Slowest relaxation of a stirred mixture of 3 species

N particles react by
2A ⇌ 2B, k = 4 forward, 1 back
2A ⇌ 2C, k = 9 forward, 1 back
A + B ⇌ A + C, k = 3 forward, 2 back
A + B ⇌ 2B, k = 2 forward, 1 back
A + B ⇌ 2C, k = 9 forward, 2 back
A + C ⇌ 2B, k = 4 forward, 3 back
at rates k·nn′/N, or k·n(n − 1)/N for like reactants. Bound the master equation's least nonzero decay rate Δ, over all compositions, as N → ∞.

All bounds are rounded outwards (lower ones down, upper ones up). The percentage width comes from the printed bounds.

Write dp/dt = −Hp/N. Detailed balance holds at A:B:C = 1:2:3, so H is similar to a sum of positive terms hᵢⱼ, one for each pair of particles. Two particles: H = [[26,0,0,−2,−2], [0,14,−2,−2,−4], [0,−3,6,−6,0], [−8,−2,−4,10,0], [−18,−9,0,0,6]] on AA,AB,AC,BB,CC; and H = 0 on any other pair. So a pair term has norm at most 28.771.

Upper bounds. The fractions obey a′ = −26a² − 11ab − 4ac + 6b² + 4c², b′ = 8a² − 10ab + 10ac − 9b² + 2c², c′ = 18a² + 21ab − 6ac + 3b² − 6c². Near an equilibrium, linear observables are eigenfunctions up to an error of order 1/√N, so each nonzero eigenvalue x of the linearized dynamics is at least Δ. Its matrix is minus the Jacobian. For example, by composition A:B:C,
1:2:3 has [[86,−13,−20], [−26,46,−22], [−60,−33,42]]/6, x(x² − 29x + 201) = 0, so Δ ≤ (29 − √37)/2 ≤ 11.4587.

Lower bounds. H² sums products of pair terms that coincide (≥ 0), share one particle (T) or are disjoint (R ≥ 0). If T + tR ≥ κH for n particles and some fixed t, averaging over the n-subsets of N particles gives T + tR(n − 3)/(N − 3) ≥ κH(N − 2)/(n − 2). For large N the left side is at most H², so Δ ≥ κ/(n − 2). For n = 3, κ is the least generalized eigenvalue away from the zero mode. On the class of connected states on which H acts:
AAA,AAB,AAC,ABB,ABC,ACC,BBB,BBC,BCC,CCC: H = [[78,0,0,−2,0,−2,0,0,0,0], [0,54,−4,−2,0,−4,−6,0,−2,0], [0,−6,38,−6,0,0,0,−2,0,−6], [−24,−4,−8,38,−2,0,−6,0,−4,0], [0,0,0,−6,20,−4,−18,−2,0,−12], [−54,−18,0,0,−3,18,0,−6,0,0], [0,−8,0,−4,−4,0,30,0,0,0], [0,0,−8,0,−2,−8,0,10,0,0], [0,−18,0,−18,0,0,0,0,6,0], [0,0,−18,0,−9,0,0,0,0,18]], T = [[4056,0,0,−160,10,−128,12,12,8,0], [0,1892,−288,−108,32,−208,−276,32,−48,24], [0,−432,780,−354,48,12,72,−24,36,−144], [−1920,−216,−472,1028,−60,48,−240,20,−88,72], [360,192,192,−180,300,−72,−594,0,12,−216], [−3456,−936,36,108,−54,324,162,−72,36,0], [96,−368,64,−160,−132,48,612,8,8,48], [432,192,−96,60,0,−96,36,24,0,0], [432,−432,216,−396,18,72,54,0,36,0], [0,108,−432,162,−162,0,162,0,0,216]], κ = −9.654
That proves nothing.

Lower bounds on Δ as n grows. Knabe's version uses only the n-particle gap ε and the pair term's norm, and the other columns are κ/(n − 2):
n | largest matrix | gap ε of H ≥ | Knabe (ε − 28.771)/(n − 2) | t = 0 | t = 1 | t = 100 | seconds
3 | 10 | 3.952 | none | fails (≈ −9.7) | fails (≈ −9.7) | fails (≈ −9.7) | 0.02
4 | 15 | 10.74 | none | fails (≈ −3.9) | fails (≈ −1.5) | 7.47 | 0.03
5 | 21 | 19.99 | none | fails (≈ −1.3) | 2.24 | 11.425 | 0.03
7 | 36 | 46.21 | 3.4878 | 1.24 | 6.80 | 11.443 | 0.03
10 | 66 | 100.5 | 8.96 | 2.76 | 10.76 | 11.4502 | 0.05
15 | 136 | 158.1 | 9.94 | 3.68 | 11.06 | 11.4537 | 0.09
25 | 351 | 272.8 | 10.6 | 4.23 | 11.24 | 11.4559 | 0.7

So 11.4559 ≤ Δ ≤ 11.4587, a width of 0.024% of the upper bound. A worst state (uncertified) at n = 25, t = 100 has mean composition 16:35:49%, against 17:33:50% for the best equilibrium above.